Raising a lower bound a few operators at a time: one C–N σ bond and one unpaired electron of the radical [CH2]C1CN1 with its C3–N bond stretched to 1.60 Å

The radical C₃H₆N (SMILES [CH2]C1CN1, with its heavy atoms numbered from the left), with its C3–N bond stretched from 1.43 to 1.60 Å. We keep 3 electrons in 3 localized ROHF/6-31G orbitals of the doublet, and freeze the other 28. Filled in the mean field: 1 = σ(C3–N). Half filled: 2 = p(C1). Empty: 3 = σ*(C3–N).

Let a_p and b_p remove an up and a down electron from orbital p, and E_pq = a_p†a_q + b_p†b_q. Then H = Σ h_pq E_pq + ½ Σ (pq|rs) (E_pq E_rs − δ_qr E_ps) is defined by these rounded integrals, with h_pq = h_qp and (pq|rs) = (qp|rs) = (rs|pq). Any others are set to zero. That can drop small repulsion integrals. With that and the rounding, this H is only a model of the active space. Energies are in millihartree.
h11 = −1448, h22 = −791, h33 = −806, h12 = −2, h13 = 44, h23 = −13
(11|11) = 610, (11|22) = 215, (11|33) = 584, (22|22) = 518, (22|33) = 219, (33|33) = 605
(12|12) = 2, (13|13) = 168, (23|23) = 2
(11|13) = −41, (11|23) = 3, (22|13) = −4, (33|13) = −11, (33|23) = 4
(12|13) = −6

E₀ is the lowest energy of this finite-basis H for N↑ = 2 up and N↓ = 1 down electrons. Write u_p = a_p†a_p and d_p = b_p†b_p for the occupations. ⟨H⟩ is linear in the moments, the expectation values of normal-ordered products, which make up the reduced density matrices (RDMs). As H is real, we can take the state to be real, so that a product and its adjoint have the same moment. Minimizing ⟨H⟩ over all values of the moments that meet a chosen set of necessary conditions is a semidefinite program, and gives a lower bound (the variational 2-RDM method, or bootstrap).

The N-representability conditions that we impose are:
- Sum rules: ⟨(N↑ − 2)X⟩ = ⟨(N↓ − 1)X⟩ = 0, where X is 1, a_p†a_q or b_p†b_q.
- Products of occupations have the moments of some probability distribution over determinants. Any other moment has the box bounds ±0.5.
- The square O†O has ⟨O†O⟩ ≥ 0 for every real combination O of the operators in a chosen basis, so that their moment matrix ⟨A†B⟩ is positive semidefinite. It has a block for each way of changing N↑ and N↓: a†a (with b†b and 1), a†b, b†a, aa, ba, bb, a†a†, a†b†, b†b†, a, b, a† and b†. Complete blocks give the P (pair), Q (hole pair) and G (particle–hole) conditions.

This H is small enough to diagonalize, so we do that first. To make a trial state, we take the main kets of the exact lowest state, and optimize and round their amplitudes. This trial state, which we don't normalize, gives an upper bound. In its kets, pq creates the singlet pair a_p†b_q† + a_q†b_p†, pp creates a_p†b_p†, and a lone p creates a_p†.
ψ = 100|11 2⟩ − 13|33 2⟩
Its energy is U ≈ −2670.565, and its correlation energy, counted from its first ket, is 22. The orbitals hold 1.97, 1.00 and 0.03 electrons. By the gap we mean U minus the lower bound, and by a gain or loss a rise or fall of the lower bound. We also solve with complete blocks beforehand, and use that bound and E₀ to judge our progress and decide when to stop.

We start with an empty basis. The bound is then −3150.

At each step we look for single operators or small groups that would rule out the current minimizer, and shortlist them, mainly by cheap estimates that use ψ. We try each candidate by solving again, and keep the one that raises the bound most per operator. Those that we show or work through are picked afterwards: the winner, and a sample that favours large gains and violations. Choices are made before rounding, and ties or very near ties are broken arbitrarily. Gains, losses and computed bounds follow from the rounded gaps, so a very small gain or loss shows as zero. Moments, matrix entries, weights and other diagnostics are each rounded from unrounded values, so they can disagree in the last digits, or show as zero when small. Numbers are computed in floating point unless they are called proved. Proved bounds are rounded outwards, and the windows between them come from the printed numbers, as do percentages. By the minimizer we mean the optimal moments, taken near their analytic centre if they aren't unique.

The dual solution is a certificate: it writes ⟨H⟩ as the bound plus nonnegative terms, such as weighted squares. A term's slack is its value in ψ, so the slacks add up to the gap and show where the bound, or ψ, falls short. In a tight certificate, an operator's square can therefore have a large weight only if the operator nearly annihilates ψ. A certificate's split into squares isn't unique, so squares that we quote in different places can come from different splits.

Step 1. The gap is 479. We try 22 candidates, and show 8.
Terms with most slack, taking at most one from each block: 336(0.5 + ⟨a1†b3†b1a3⟩) has 168; 336(0.5 + ⟨a1†b1†b3a3⟩) has 125.
(a) The minimizer has ⟨a1†b3†b1a3⟩ = −0.5 (0.00 in ψ; coefficient 336 in ⟨H⟩, counting every term with this moment), ⟨u1d3⟩ = 0 and ⟨u3d1⟩ = 0. For O = b3a1 + b1a3,
⟨O†O⟩ = ⟨u1d3⟩ + ⟨u3d1⟩ + 2⟨a1†b3†b1a3⟩ = 0.00 + 0.00 − 1.00 = −1.00, against 0 in ψ.
Adding b3a1 and b1a3 would constrain ⟨a1†b3†b1a3⟩, whose box-bound term has slack 168. They gain 168.
(b) The minimizer has ⟨a1†a3⟩ = −0.5 (0.00 in ψ; coefficient 88 in ⟨H⟩), ⟨d1a1†a3⟩ = 0.5 (0.00 in ψ; coefficient −82 in ⟨H⟩), ⟨u1⟩ = 1, ⟨u3⟩ = 0, ⟨d1⟩ = 1 and ⟨u1d1⟩ = 1. For O = a1†b1† − a3†b1†,
⟨O†O⟩ = [1 − ⟨u1⟩ − ⟨d1⟩ + ⟨u1d1⟩] + [1 − ⟨u3⟩ − ⟨d1⟩ + ⟨u3d1⟩] − 2[⟨d1a1†a3⟩ − ⟨a1†a3⟩] = 0.00 + 0.00 − 2.00 = −2.00, against 0.02 in ψ.
Adding a1†b1† and a3†b1† would constrain ⟨d1a1†a3⟩ and ⟨a1†a3⟩, whose box-bound terms have slack 20 + 9 = 29. They gain 58.
(c) The minimizer has ⟨a1†a3⟩ = −0.5 (0.00 in ψ; coefficient 88 in ⟨H⟩) and ⟨d1a1†a3⟩ = 0.5 (0.00 in ψ; coefficient −82 in ⟨H⟩). For A = a1†b1†, B = a3†b1† and C = a1†b3†,
⟨A†A⟩ = 1 − ⟨u1⟩ − ⟨d1⟩ + ⟨u1d1⟩ = 0
⟨A†B⟩ = −⟨a1†a3⟩ + ⟨d1a1†a3⟩ = 1, ⟨B†B⟩ = 1 − ⟨u3⟩ − ⟨d1⟩ + ⟨u3d1⟩ = 0
⟨A†C⟩ = −⟨b1†b3⟩ + ⟨u1b1†b3⟩ = 0.75, ⟨B†C⟩ = ⟨a1†b3†b1a3⟩ = −0.5, ⟨C†C⟩ = 1 − ⟨u1⟩ − ⟨d3⟩ + ⟨u1d3⟩ = 0
So O = A − 0.9B − 0.8C has ⟨O†O⟩ = −3.7, against 0.02 in ψ.
Adding a1†b1†, a1†b3† and a3†b1† would constrain ⟨a1†b3†b1a3⟩, ⟨d1a1†a3⟩, ⟨u1b1†b3⟩ and ⟨a1†a3⟩, whose box-bound terms have slack 168 + 20 + 19 + 9 = 216. They gain 266.
Gains from other candidates: a1†a3 and b1†b3 → 168; a1†b1 and a3†b3 → 168; b1†a1, b1†a3 and b3†a3 → 237; b1†a1 and b3†a3 → 168; a1†b1†, a1†b2† and a3†b1† → 64.
We keep a1†b1†, a1†b3† and a3†b1†. Since a1†b1† puts an electron into the nearly full σ(C3–N), it nearly annihilates ψ, and its square averages to only 0.017 there. The new certificate has a1†b1† in the square of a1†b1† − 0.1 a1†b3† − 0.09 a3†b1†, with weight 353, and its cross terms with a1†b1† supply 66 of the coefficient 88 of ⟨a1†a3⟩ in ⟨H⟩.

In tables, O combines the new operators, and perhaps some already in the basis, so that its square has a negative average at the minimizer.

Step 2. The gap is 213.4. We try 22 candidates, and show 10.
Terms with most slack: 336(0.5 + ⟨a1†b1†b3a3⟩) has 125.
The off-diagonal moments that lower the minimizer's energy most, relative to ψ, are ⟨a1†b1†b3a3⟩ = −0.5 (−0.13 in ψ; coefficient 336 in ⟨H⟩), ⟨u1b1†b3⟩ = 0.5 (0.00 in ψ; coefficient −82 in ⟨H⟩), ⟨d1a1†a3⟩ = 0.5 (0.00 in ψ; coefficient −82 in ⟨H⟩) and ⟨a2†a3⟩ = 0.5 (0.00 in ψ; coefficient −26 in ⟨H⟩).
The minimizer has ⟨b2†b3⟩ = 0.5 (0.00 in ψ; coefficient −26 in ⟨H⟩) and ⟨a1†b1†b2a2⟩ = −0.5 (0.00 in ψ; coefficient 4 in ⟨H⟩). For A = a2†a1, B = b1†b2 and C = b1†b3,
⟨A†A⟩ = ⟨u1⟩ − ⟨u1u2⟩ = 0
⟨A†B⟩ = ⟨a1†b1†b2a2⟩ = −0.5, ⟨B†B⟩ = ⟨d2⟩ − ⟨d1d2⟩ = 0
⟨A†C⟩ = ⟨a1†b1†b3a2⟩ = 0.5, ⟨B†C⟩ = ⟨b2†b3⟩ − ⟨d1b2†b3⟩ = 0.5, ⟨C†C⟩ = ⟨d3⟩ − ⟨d1d3⟩ = 0
So O = A + B − C has ⟨O†O⟩ = −3.0, against 0.02 in ψ.
Adding a2†a1, b1†b2 and b1†b3 would constrain ⟨a1†b1†b3a2⟩, ⟨b2†b3⟩ and ⟨a1†b1†b2a2⟩, whose box-bound terms have slack 6 + 5 + 2 = 13. They gain 14.0.
Other candidates:
add | O | ⟨O†O⟩ | in ψ | gain
a3†a1, b1†b3 | b1†b3 + 0.4 a3†a1 | −0.24 | 0.072 | 119.1
u3, b1†b3 | u3 − b1†b3 | −1.0 | 0.03 | 7.0
a1†b3, a3†b1 | a1†b3 − 0.4 a3†b1 | −0.24 | 0.072 | 146.4
b1a1, b3a3 | b3a3 + 0.4 b1a1 | −0.24 | 0.072 | 144.8
b2a2, b3a2, b2a3 | b2a2 − b3a2 − b2a3 | −3.0 | 0.02 | 10.0
a2†b1† | a1†b3† − a2†b1† | −1.0 | 0 | 6.0
a2†b3† | a1†b1† − a2†b3† | −1.0 | 0.02 | 6.0
a3†b2† | a1†b1† − 0.4 a3†b2† | −0.24 | 0.17 | 5.9
a3†b3† | a1†b1† + 0.4 a3†b3† | −0.24 | 0.072 | 144.2
We keep a3†b3†, which puts a pair into σ*(C3–N). To see why a1†b1† and a3†b3† go together, note that a1†b1†|33 2⟩ = a3†b3†|11 2⟩. These kets have amplitudes −13 and 100 in ψ, so they cancel in a1†b1† + 0.13 a3†b3†. Its square averages to 0 in ψ, against 0.017 for a1†b1† alone. The new certificate has a3†b3† in the square of a1†b1† + 0.14 a3†b3† − 0.03 a3†b1† − 0.03 a1†b3†, with weight 1188, and its cross terms with a3†b3† supply all of the coefficient 336 of ⟨a1†b1†b3a3⟩ in ⟨H⟩.

Step 3. The gap is 69.2. We try 22 candidates, and show 10.
Terms with most slack: 13(0.5 − ⟨u1b1†b3⟩) has 6; 12(0.5 − ⟨a1†b3†b1a2⟩) has 6.
(a) The minimizer has ⟨a1†b2†b1a2⟩ = −0.5 (0.00 in ψ; coefficient 4 in ⟨H⟩), ⟨u1⟩ = 0.98, ⟨u2⟩ = 1, ⟨d1⟩ = 0.98, ⟨d2⟩ = 0.02, ⟨u1d2⟩ = 0.00 and ⟨u2d1⟩ = 0.98. For O = a1†b2† + a2†b1†,
⟨O†O⟩ = [1 − ⟨u1⟩ − ⟨d2⟩ + ⟨u1d2⟩] + [1 − ⟨u2⟩ − ⟨d1⟩ + ⟨u2d1⟩] + 2⟨a1†b2†b1a2⟩ = 0.00 + 0.00 − 1.00 = −1.00, against 0.02 in ψ.
Adding a1†b2† and a2†b1† would constrain ⟨a1†b3†b1a2⟩, ⟨a1†b2†b1a3⟩, ⟨b2†b3⟩, ⟨b1†b2⟩ and 5 more, whose box-bound terms have slack 6 + 6 + 5 + 2 + 5 = 24. They gain 14.0, and separately they gain 6.0 and 6.0.
(b) The minimizer has ⟨a1†b2†b1a3⟩ = 0.5 (0.00 in ψ; coefficient −12 in ⟨H⟩) and ⟨u3d1⟩ = 0. For O = b2a1 − b1a3,
⟨O†O⟩ = ⟨u1d2⟩ + ⟨u3d1⟩ − 2⟨a1†b2†b1a3⟩ = 0.00 + 0.00 − 1.00 = −1.00, against 0 in ψ.
Adding b2a1 and b1a3 would constrain ⟨a1†b2†b1a3⟩, whose box-bound term has slack 6. They gain 6.0.
(c) The minimizer has ⟨a2†a3⟩ = 0.5 (0.00 in ψ; coefficient −26 in ⟨H⟩), ⟨d3a2†a3⟩ = −0.5 (0.00 in ψ; coefficient 8 in ⟨H⟩), ⟨u3⟩ = 0.02, ⟨d3⟩ = 0, ⟨u2d3⟩ = 0 and ⟨u3d3⟩ = 0. For O = a2†b3† + 0.6 a3†b3†,
⟨O†O⟩ = [1 − ⟨u2⟩ − ⟨d3⟩ + ⟨u2d3⟩] + 0.36[1 − ⟨u3⟩ − ⟨d3⟩ + ⟨u3d3⟩] + 1.2[⟨d3a2†a3⟩ − ⟨a2†a3⟩] = 0.00 + 0.35 − 1.20 = −0.85, against 0.35 in ψ.
Adding a2†b3† would constrain ⟨a1†b1†b3a2⟩, ⟨a1†a2⟩, ⟨d3a2†a3⟩ and ⟨a2†a3⟩, whose box-bound terms have slack 6 + 1 + 1 + 0 = 8. It gains 8.0.
Gains from other candidates: a2†a1, b1†b2 and b1†b3 → 14.0; a2†a1 and b1†b3 → 6.0; a2†b2, a3†b2 and a3†b3 → 7.0; b2a2, b3a2 and b2a3 → 9.9; a1†b2† → 6.0; a2†b2† → 4.0; a3†b2† → 5.1.
We keep a2†b3†, which puts a pair into p(C1) and σ*(C3–N).

Step 4. The gap is 61.2. We try 22 candidates, and show 10.
(a) The minimizer has ⟨b1†b3⟩ = 0.50 (0.00 in ψ; coefficient 88 in ⟨H⟩), ⟨u2⟩ = 1, ⟨d1⟩ = 0.98, ⟨d3⟩ = 0, ⟨u2d1⟩ = 0.98, ⟨u2d3⟩ = 0 and ⟨u2b1†b3⟩ = 0.00. For O = a2†b1† + a2†b3†,
⟨O†O⟩ = [1 − ⟨u2⟩ − ⟨d1⟩ + ⟨u2d1⟩] + [1 − ⟨u2⟩ − ⟨d3⟩ + ⟨u2d3⟩] + 2[⟨u2b1†b3⟩ − ⟨b1†b3⟩] = 0.00 + 0.00 − 1.00 = −1.00, against 0 in ψ.
Adding a2†b1† would constrain ⟨a1†b3†b1a2⟩ and ⟨a1†a2⟩, whose box-bound terms have slack 6 + 1 = 7. It gains 14.0.
(b) The minimizer has ⟨a1†b1†b2a2⟩ = −0.5 (0.00 in ψ; coefficient 4 in ⟨H⟩), ⟨u1⟩ = 0.98, ⟨d2⟩ = 0.02, ⟨u1d1⟩ = 0.98 and ⟨u2d2⟩ = 0.02. For O = a1†b1† + a2†b2†,
⟨O†O⟩ = [1 − ⟨u1⟩ − ⟨d1⟩ + ⟨u1d1⟩] + [1 − ⟨u2⟩ − ⟨d2⟩ + ⟨u2d2⟩] + 2⟨a1†b1†b2a2⟩ = 0.02 + 0.00 − 1.00 = −0.98, against 0.02 in ψ.
Adding a2†b2† would constrain ⟨b2†b3⟩, ⟨u2b2†b3⟩, ⟨a1†b1†b2a2⟩ and ⟨a2†b2†b3a3⟩, whose box-bound terms have slack 5 + 4 + 2 + 2 = 13. It gains 4.0.
Gains from other candidates: a1†a2, b1†b2 and b1†b3 → 13.9; a2†a1, u3 and b1†b2 → 4.0; a2†a3, d2 and b2†b3 → 11.0; b1†b2 and b1†b3 → 6.0; b3†b2 and d3 → 6.0; a1†b1 and a3†b2 → 6.0; a1†b2† → 6.0; a3†b2† → 7.1.
We keep a2†b1†, which puts a pair into σ(C3–N) and p(C1). Since a2†b1† puts an electron into the nearly full σ(C3–N), it nearly annihilates ψ, and its square averages to about 0 there. The new certificate has a2†b1† in the square of a2†b1† + 0.05 a2†b3† − 0.04 a1†b3†, with weight 151, and its cross terms with a2†b1† supply all of the coefficient −12 of ⟨a1†b3†b1a2⟩ in ⟨H⟩.

Step 5. The gap is 47.2. We try 22 candidates, and show 9.
(a) The minimizer has ⟨a1†b2†b1a2⟩ = −0.5 (0.00 in ψ; coefficient 4 in ⟨H⟩), ⟨u1⟩ = 0.98, ⟨u2⟩ = 1.00, ⟨d1⟩ = 0.98, ⟨d2⟩ = 0.02, ⟨u1d2⟩ = 0.00 and ⟨u2d1⟩ = 0.98. For O = a1†b2† + a2†b1†,
⟨O†O⟩ = [1 − ⟨u1⟩ − ⟨d2⟩ + ⟨u1d2⟩] + [1 − ⟨u2⟩ − ⟨d1⟩ + ⟨u2d1⟩] + 2⟨a1†b2†b1a2⟩ = 0.00 + 0.00 − 1.00 = −1.00, against 0.02 in ψ.
Adding a1†b2† would constrain ⟨a1†b2†b1a3⟩, ⟨b2†b3⟩, ⟨b1†b2⟩, ⟨a1†b2†b1a2⟩ and ⟨u1b2†b3⟩, whose box-bound terms have slack 6.0 + 5.0 + 2.0 + 2.0 + 1.0 = 16.0. It gains 8.0.
(b) The minimizer has ⟨a1†b2†b1a3⟩ = 0.5 (0.00 in ψ; coefficient −12 in ⟨H⟩), ⟨u1d1⟩ = 0.98 and ⟨u3d2⟩ = 0.02. For O = a1†b1 + a3†b2,
⟨O†O⟩ = [⟨d1⟩ − ⟨u1d1⟩] + [⟨d2⟩ − ⟨u3d2⟩] − 2⟨a1†b2†b1a3⟩ = 0.00 + 0.00 − 1.00 = −1.00, against 0 in ψ.
Adding a1†b1 and a3†b2 would constrain ⟨a1†b2†b1a3⟩, whose box-bound term has slack 6.0. They gain 6.0.
Gains from other candidates: b1†b2 and b1†b3 → 5.9; b3†b2 and d3 → 5.9; a1†b2, a2†b2 and a3†b2 → 11.9; b1†a1 and b2†a3 → 6.0; b2a1 and b1a3 → 6.0; a1†b2† and a2†b2† → 13.9; a2†b2† and a3†b2† → 14.0.
We keep a1†b2†, which puts a pair into σ(C3–N) and p(C1). The new certificate has a1†b2† in the square of a1†b2† − 0.05 a3†b1† + …, with weight 123, and its cross terms with a1†b2† supply all of the coefficient −12 of ⟨a1†b2†b1a3⟩ in ⟨H⟩.

Step 6. The gap is 39.2. We try 22 candidates, and show 6.
The minimizer has ⟨b2†b3⟩ = 0.5 (0.00 in ψ; coefficient −26 in ⟨H⟩), ⟨d2a2†a3⟩ = 0.5 (0.00 in ψ; coefficient 0 in ⟨H⟩), ⟨a2†b3†b2a3⟩ = −0.5 (0.00 in ψ; coefficient 4 in ⟨H⟩), ⟨u3⟩ = 0.02, ⟨d2⟩ = 0.02, ⟨d3⟩ = 0, ⟨u2u3⟩ = 0.02 and ⟨d2d3⟩ = 0. For O = a2†a3 − d2 + b2†b3,
⟨O†O⟩ = [⟨u3⟩ − ⟨u2u3⟩] + ⟨d2⟩ + [⟨d3⟩ − ⟨d2d3⟩] − 2⟨d2a2†a3⟩ + 2⟨a2†b3†b2a3⟩ − 2⟨b2†b3⟩ = 0.00 + 0.02 + 0.00 − 1.00 − 1.00 − 1.00 = −2.98, against 0.02 in ψ.
Adding a2†a3, d2 and b2†b3 would constrain ⟨b2†b3⟩, ⟨d2a2†a3⟩ and ⟨a2†b3†b2a3⟩, whose box-bound terms have slack 6.0 + 3.0 + 2.0 = 11.0. They gain 10.9.
Other candidates:
add | O | ⟨O†O⟩ | in ψ | gain
b1†b2, b1†b3 | b1†b2 − b1†b3 | −1.0 | 0.02 | 5.9
a1†b2, a2†b2, a3†b2 | a1†b2 − a2†b2 − a3†b2 | −3.0 | 0 | 11.9
a3†b2, a3†b3 | a3†b2 − a3†b3 | −1.0 | 0 | 4.0
a2†b2† | a1†b2† + a2†b2† | −2.0 | 0.02 | 5.9
a3†b2† | a1†b2† + 0.6 a3†b2† | −0.85 | 0.37 | 14.8
We keep a3†b2†, which puts a pair into p(C1) and σ*(C3–N).

Step 7. The gap is 24.39. We try 22 candidates, and show 8.
(a) The minimizer has ⟨d2a2†a3⟩ = 0.5 (0.00 in ψ; coefficient 0 in ⟨H⟩), ⟨a2†b2†b3a3⟩ = −0.5 (0.00 in ψ; coefficient 4 in ⟨H⟩), ⟨b2†b3⟩ = 0.5 (0.00 in ψ; coefficient −26 in ⟨H⟩), ⟨d2⟩ = 0.02, ⟨d3⟩ = 0.00, ⟨u2d2⟩ = 0.02, ⟨u2d3⟩ = 0.00, ⟨u3d2⟩ = 0.02 and ⟨u2b2†b3⟩ = 0.5. For O = a3†b2 + 0.7 a2†b2 − 0.7 a2†b3,
⟨O†O⟩ = [⟨d2⟩ − ⟨u3d2⟩] + 0.49[⟨d2⟩ − ⟨u2d2⟩] + 0.49[⟨d3⟩ − ⟨u2d3⟩] − 1.4⟨d2a2†a3⟩ + 1.4⟨a2†b2†b3a3⟩ − 0.98[⟨b2†b3⟩ − ⟨u2b2†b3⟩] = 0.00 + 0.00 + 0.00 − 0.70 − 0.70 + 0.00 = −1.40, against 0 in ψ.
Adding a2†b2, a2†b3 and a3†b2 would constrain ⟨b2†b3⟩, ⟨u2b2†b3⟩, ⟨d2a2†a3⟩ and ⟨a2†b2†b3a3⟩, whose box-bound terms have slack 6.0 + 4.8 + 3.0 + 2.0 = 15.8. They gain 5.00.
(b) The minimizer has ⟨a1†a2⟩ = 0.5 (0.00 in ψ; coefficient −4 in ⟨H⟩), ⟨d2a1†a2⟩ = −0.50 (0.00 in ψ; coefficient 0 in ⟨H⟩), ⟨u1⟩ = 0.98, ⟨u2⟩ = 1.00 and ⟨u1d2⟩ = 0.00. For O = a1†b2† + a2†b2†,
⟨O†O⟩ = [1 − ⟨u1⟩ − ⟨d2⟩ + ⟨u1d2⟩] + [1 − ⟨u2⟩ − ⟨d2⟩ + ⟨u2d2⟩] + 2[⟨d2a1†a2⟩ − ⟨a1†a2⟩] = 0.00 + 0.00 − 2.00 = −2.00, against 0.02 in ψ.
Adding a2†b2† would constrain ⟨b2†b3⟩, ⟨u2b2†b3⟩, ⟨d2a2†a3⟩, ⟨a1†b1†b2a2⟩ and 3 more, whose box-bound terms have slack 6.0 + 4.8 + 3.0 + 2.0 + 4.2 = 20.0. It gains 10.91.
Gains from other candidates: a2†a1, u3 and b1†b2 → 5.88; d2 and b2†b3 → 5.94; b3†b2 and d3 → 5.94; a2†b2 and a3†b2 → 3.00; b2a2, b2a3 and b3a3 → 4.88; b2 and b3 → 5.94.
We keep a2†b2†, which puts a pair into p(C1).

Step 8. The gap is 13.48. We try 22 candidates, and show 8.
Terms with most slack: 21(0.5 − ⟨u2b2†b3⟩) has 10.7; the square of a1†b2† − 0.08 a1†b1† + 0.03 a3†b2† + 0.03 a2†b3† + … with weight 126 has 2.2.
(a) The minimizer has ⟨b2†b3⟩ = 0.50 (0.00 in ψ; coefficient −26 in ⟨H⟩), ⟨d2⟩ = 0.02, ⟨d3⟩ = 0.00, ⟨u3d2⟩ = 0.02, ⟨u3d3⟩ = 0.00 and ⟨u3b2†b3⟩ = 0.00. For O = a3†b2 − a3†b3,
⟨O†O⟩ = [⟨d2⟩ − ⟨u3d2⟩] + [⟨d3⟩ − ⟨u3d3⟩] − 2[⟨b2†b3⟩ − ⟨u3b2†b3⟩] = 0.00 + 0.00 − 1.00 = −1.00, against 0 in ψ.
Adding a3†b2 and a3†b3 gains 10.67.
(b) The minimizer has ⟨d2d3⟩ = 0. For O = b3†b2 − d3,
⟨O†O⟩ = [⟨d2⟩ − ⟨d2d3⟩] + ⟨d3⟩ − 2⟨b2†b3⟩ = 0.02 + 0.00 − 1.00 = −0.98, against 0.02 in ψ.
Adding b3†b2 and d3 gains 10.64.
(c) For O = b2†b3 − 0.4,
⟨O†O⟩ = [⟨d3⟩ − ⟨d2d3⟩] + 0.16 − 0.8⟨b2†b3⟩ = 0.00 + 0.16 − 0.40 = −0.24, against 0.18 in ψ.
Adding the constant and b2†b3 gains 9.17.
Gains from other candidates: the constant and b3†b2 → 7.46; u2, b3†b2 and d3 → 10.64; b2a1 and b3a1 → 10.66; b2a2 and b3a2 → 10.64; b2 and b3 → 10.64.
We keep a3†b2 and a3†b3. The new certificate has a3†b2 in the square of a3†b3 − 0.13 a3†b2, with weight 80, and its cross terms with a3†b2 supply −22 of the coefficient −26 of ⟨b2†b3⟩ in ⟨H⟩.

If a square averages to −v at the minimizer, forcing it up to zero should raise the bound by about kv²/2, where k is its stiffness. A new operator often gains more than that, since it allows other squares too. One extra solve gives the stiffness of every square: 1/k = gᵀ(∇²Φ)⁻¹g, where g is the gradient of that average with respect to the independent moments, and Φ = −μ Σ log det is the interior-point solver's barrier, summed over the blocks and scalar inequalities, at the central path's point with μ = gap/200. These estimates can be a poor guide, so we leave them out at steps where box bounds account for much of the gap, and out of a step's table, or its set of worked examples, if that has an estimate far above the gap.

Step 9. The gap is 2.814. We try 22 candidates, and show 9.
Terms with most slack: the square of a1†b2† − 0.08 a1†b1† + 0.06 a1†b3† + 0.03 a3†b2† + … with weight 132 has 2.3.
(a) The minimizer has ⟨a1†b3†b2a3⟩ = 0.12 (0.00 in ψ; coefficient 0 in ⟨H⟩), ⟨d2⟩ = 0.02, ⟨d3⟩ = 0.00, ⟨u1d2⟩ = 0.00 and ⟨u3d3⟩ = 0.00. For O = a3†b3 + 0.9 a1†b2,
⟨O†O⟩ = [⟨d3⟩ − ⟨u3d3⟩] + 0.81[⟨d2⟩ − ⟨u1d2⟩] − 1.8⟨a1†b3†b2a3⟩ = 0.00 + 0.02 − 0.22 = −0.20, against 0 in ψ.
Adding a1†b2 would give the enlarged matrix the lowest eigenvalue −0.12, whose eigenvector's square has stiffness 170, which suggests a gain of 1.2. It gains 0.342.
(b) The minimizer has ⟨d3⟩ = 0.002 (0.017 in ψ) and ⟨a1†b3†b1a3⟩ = −0.006 (0.000 in ψ; coefficient 336 in ⟨H⟩). For A = a1†b1 and B = a3†b3,
⟨A†A⟩ = ⟨d1⟩ − ⟨u1d1⟩ = 0
⟨A†B⟩ = −⟨a1†b3†b1a3⟩ = 0.0065, ⟨B†B⟩ = ⟨d3⟩ − ⟨u3d3⟩ = 0.000
So O = A − B has ⟨O†O⟩ = −0.013, against 0 in ψ.
Adding a1†b1 would give eigenvalue −0.0067 and stiffness 42000, so we expect 0.94. It gains 0.950.
Gains from other candidates: a1†a3, b2†b3 and d3 → 0.339; a3†a1 and b1†b3 → 1.536; b1a1 and b3a3 → 1.600; b2a1, b3a1 and b2a3 → 0.341; b2a1 and b1a3 → 0.051; b2a1 and b2a3 → 0.074; b3a1 and b2a3 → 0.161.
We keep a1†b1, which flips the spin in σ(C3–N).

Step 10. The gap is 1.864. We try 22 candidates.
As a check, we then solve for each operator not yet in block a†b, with these gains: a1†b2 → 0.142; a1†b3 → 0.436; a2†b1 → 0.001; a2†b2 → 0.057; a2†b3 → 0.052; a3†b1 → 0.235.
The best of these is also the best of our candidates. We keep a1†b3, which moves an electron from σ*(C3–N) to σ(C3–N) and flips its spin. The new certificate has a1†b3 in the square of a1†b1 + 0.33 a1†b3 + 0.22 a3†b3 + …, with weight 106, and its cross terms with a1†b3 supply 70 of the coefficient 88 of ⟨b1†b3⟩ in ⟨H⟩.

Step 11. The gap is 1.428. We try 22 candidates, and show 8.
Terms with most slack: the square of a1†b2† + 0.42 a3†b1† + 0.15 a1†b3† + 0.06 a1†b1† + … with weight 62 has 1.03.
add | lowest eigenvector of the enlarged matrix | eigenvalue −v | eigenvector's square in ψ | k | kv²/2 | gain
a1†a3, b2†b3, b3†b1 | 0.7 a1†a3 − 0.7 b2†b3 + 0.1 b3†b1 | −0.011 | 0.0082 | 8.3 | 0.001 | 0.000
a2†a3, b3†b2 | 0.9 a2†a3 + 0.3 b3†b2 | −0.0022 | 0 | 1700 | 0.004 | 0.008
a3†a1, b1†b3 | b1†b3 + 0.1 a3†a1 | −0.017 | <0.0001 | 24000 | 3.5 | 1.185
a1†b2 | 0.9 a3†b3 + 0.4 a1†b2 − 0.2 a1†b3 − 0.1 a3†b2 + … | −0.0056 | 0.00046 | 14 | <0.001 | 0.005
a2†b3 | 0.7 a2†b3 − 0.5 a3†b3 − 0.5 a3†b2 + 0.06 a1†b1 + … | −0.010 | <0.0001 | 920 | 0.046 | 0.056
a3†b1 | a1†b3 − 0.1 a3†b1 + 0.09 a3†b3 + … | −0.018 | <0.0001 | 25000 | 4.1 | 1.260
b1a1, b3a3 | b3a3 + 0.1 b1a1 | −0.018 | <0.0001 | 25000 | 4.1 | 1.233
b3a2, b3a3 | 0.7 b3a3 + 0.7 b3a2 | −0.0074 | 0.017 | 1200 | 0.033 | 0.033
We keep a3†b1, which moves an electron from σ(C3–N) to σ*(C3–N) and flips its spin. Note that a1†b3|33 2⟩ = −a3†b1|11 2⟩. These kets have amplitudes −13 and 100 in ψ, so they cancel in a1†b3 − 0.13 a3†b1. Its square averages to 0 in ψ, against 0.017 for a1†b3 alone. The new certificate has a3†b1 in the square of a1†b3 + 0.48 a1†b1 + 0.13 a3†b3 − 0.13 a3†b1 + …, with weight 287, and its cross terms with a3†b1 supply 73 of the coefficient 336 of ⟨a1†b1†b3a3⟩ in ⟨H⟩.

With 14 operators added, the bound is −2670.733 and the gap is 0.168. We stop here, because little is left to gain in this way.

To judge what completing one block would gain, we can add up kv²/2 over the negative eigenvectors that it would have at the last minimizer:
block | lowest eigenvalue | Σ kv²/2 | gain
a†a | −0.013 | 0.11 | 0.079
a†b | −0.011 | 0.13 | 0.080
b†a | 0 | 0 | 0.000
aa | 0.0001 | 0 | 0.000
ba | −0.011 | 0.065 | 0.079
bb | 0 | 0 | 0.000
a†a† | 0 | 0 | 0.000
b†b† | 0 | 0 | 0.000
Completing every block, which gives all of P, Q and G, would leave a gap of 0.088. Adding the T1 and T2 conditions as well, ⟨O†O + OO†⟩ ≥ 0 for every cubic O, would leave 0.088.

To see which of the first 10 choices still matter, we take each out of the final basis in turn:
operators | gain when added | loss if removed now
a1†b1†, a1†b3†, a3†b1† | 266 | 71.9
a3†b3† | 144.2 | 8.43
a2†b3† | 8.0 | 28.92
a2†b1† | 14.0 | 22.95
a1†b2† | 8.0 | 14.98
a3†b2† | 14.8 | 10.92
a2†b2† | 10.91 | 16.94
a3†b2, a3†b3 | 10.67 | 10.80
a1†b1 | 0.950 | 0.020
a1†b3 | 0.436 | 1.461

Call an orbital full if it holds over 1.5 electrons in ψ, empty if under 0.5, and otherwise half-full. This is what the bound loses when a whole class of operators is taken out of the basis, leaving aside the constant and any linear operators:
takes electrons from | puts them into | operators | loss
full | full | 1 | 0.020
empty | full | 1 | 1.461
full | empty | 1 | 1.260
half-full | empty | 1 | 10.79
empty | empty | 1 | 10.75
– | full, full | 1 | 26.81
– | full, half-full | 2 | 31.9
– | empty, full | 2 | 55.9
– | half-full, half-full | 1 | 16.94
– | empty, half-full | 2 | 34.9
– | empty, empty | 1 | 8.43

For a proof in whole numbers, we take the conditions that we chose, and leave out operators or split blocks wherever that loses little. We then search for whole numbers near their sum-of-squares certificate for 20⟨H⟩, by lattice reduction and simulated annealing. Each Gram matrix Z below is given by its lower triangle. It is positive semidefinite, since in Gaussian elimination every pivot is positive, and so Σ Z_AB ⟨A†B⟩ ≥ 0.

a1†b3: 10336
a3†b3: 236 7390
a1†b1: 1079 −2624 6266
a3†b2: 6 −215 120 5115
a3†b1: −1322 −96 −76 −8 170
Pivots: 10336, 7385, 5203, 5108, 0.03

a1†b1†: 15823
a2†b3†: −120 5468
a2†b2†: 40 120 4577
a1†b3†: 499 20 0 4169
a3†b1†: −816 0 0 736 2998
a2†b1†: 20 160 40 −120 30 2051
a3†b3†: 2038 50 40 96 −76 0 264
a1†b2†: 40 0 20 180 0 40 6 14
a3†b2†: −120 40 −30 0 32 0 −15 0 2
Pivots: 15823, 5467, 4574, 4153, 2816, 2041, 0.04, 2.3, 0.30

Sum rules: (N↑ − 2)(−160 a1†a3 + 360 a2†a3 − 80 b1†b2 − 480 b1†b3 − 240 b2†b3) + (N↓ − 1)(−40 a1†a2 − 160 a1†a3 + 60 a2†a3 − 160 b1†b3 + 360 b2†b3)
Subtract the averages of all these from 20⟨H⟩. For example, these coefficients of 20⟨H⟩ split as follows:
⟨a1†a2⟩: −80 = −120 (a†b†) + 40 (sum rules)
⟨a1†a3⟩: 1760 = 1440 (a†b†) + 320 (sum rules)
⟨a2†a3⟩: −520 = −100 (a†b†) − 420 (sum rules)
⟨b1†b2⟩: −80 = −16 (a†b) − 224 (a†b†) + 160 (sum rules)
⟨b1†b3⟩: 1760 = 1966 (a†b) − 1166 (a†b†) + 960 (sum rules)
⟨b2†b3⟩: −520 = −430 (a†b) − 570 (a†b†) + 480 (sum rules)
⟨u1b1†b3⟩: −1640 = −2158 (a†b) + 998 (a†b†) − 480 (sum rules)
⟨a1†b1†b3a3⟩: 6720 = 2644 (a†b) + 4076 (a†b†)
The part of the remainder that has only occupations is −35366 − 8954⟨u1⟩ − 3724⟨u2⟩ − 12856⟨u3⟩ − 14524⟨d1⟩ − 16342⟨d2⟩ − 23945⟨d3⟩ + 4260⟨u1u2⟩ + 8320⟨u1u3⟩ + 2643⟨u1d1⟩ + 4286⟨u1d2⟩ + 17847⟨u1d3⟩ + 4340⟨u2u3⟩ + 2249⟨u2d1⟩ + 5783⟨u2d2⟩ − 1088⟨u2d3⟩ + 8852⟨u3d1⟩ + 9493⟨u3d2⟩ + 19226⟨u3d3⟩ + 4260⟨d1d2⟩ + 8320⟨d1d3⟩ + 4340⟨d2d3⟩.
Its lowest values on determinants are −53416 on u1u2d1, −53413 on u2u3d3, −51885 on u1u3d1, −51419 on u1u3d2, −51029 on u2u3d1 and −50970 on u1u2d3.
Every other moment cancels.
So E₀ ≥ −53416/20. The computed bound was −2670.733, so this shorter proof gives up 0.067.

With the trial state, we have proved −2670.800 ≤ E₀ ≤ −2670.565, a window of 0.235, or 1.1% of ψ's correlation energy. Our earlier diagonalization gave E₀ ≈ −2670.653, so the lower bound is off by 0.147 and the upper by 0.088.